Gap of an Ising-like XXZ ferromagnet on the honeycomb lattice

Spins ½ sit on the honeycomb lattice (each site has 3 neighbours). H sums a term h over the bonds: P + (2/3)Q, where P projects on |↑↑⟩ − |↓↓⟩ and Q on the singlet. Bound the least nonzero level Δ in the limit of large tori.

All bounds are rounded outwards (lower ones down, upper ones up). The percentage width comes from the printed bounds.

In Pauli matrices, h = 5/12 − (5/12)XX′ + (1/12)YY′ + (1/12)ZZ′. The two uniform products of |↑⟩ ± |↓⟩ have zero energy, and overlap by 0 per site.

Upper bounds. Call one ground state's spin 0 and the orthogonal spin 1. Then h gives 01 the energy 5/6, with amplitude 1/6 for 01 ↔ 10. Waves of a few flips become orthogonal to both ground states on large tori. One flip spread evenly over all sites costs 3 × 1 = 3. The best one-flip Bloch wave found gives Δ ≤ 2.00001.

Lower bounds come from H² ≥ γH. In H², products of disjoint bonds are ≥ 0, and adjacent ones obey {h,h′} ≥ −c(h + h′), with c set by the worse parity sector of three spins:
on ↑↑↑, ↓↓↑, ↓↑↓, ↑↓↓: h + h′ = [[6,−3,0,−3], [−3,5,−2,0], [0,−2,4,−2], [−3,0,−2,5]]/6, {h,h′} = [[18,−15,12,−15], [−15,12,−10,13], [12,−10,8,−10], [−15,13,−10,12]]/36, c = 1/30
Also (2/3)h ≤ h² ≤ h. So each bond is left with γ = 2/3 − 4 × 1/30, and Δ ≥ 8/15.

Knabe's argument squares the star of bonds at each site, which counts each adjacent pair once and each h² twice. The star of 3 has gap (5 − √7)/3 ≥ 0.784. Then each bond is left with γ = 0.784 + 0.784 − 1, and Δ ≥ 0.568.
The hexagons of bonds have gap 4/3. Square each instead, correct the count of h², and pay c for the adjacent pairs left over. Then each bond is left with γ = 2 × 4/3 − 1, and Δ ≥ 5/3.

A semidefinite program instead splits H² − γH, sharing out its nearby products and each P and Q among clusters so that every cluster's operator is ≥ 0:
clusters added | shapes so far | unknown weights | Δ ≥ | seconds
three connected sites | 1 | 2 | 0.733 | 0.01
a site with its neighbours and all their mutual bonds | 2 | 5 | 0.792 | 0.03
loops of 6 sites | 3 | 10 | 1.99999 | 0.06

So 1.99999 ≤ Δ ≤ 2.00001, a width of under 0.001% of the upper bound.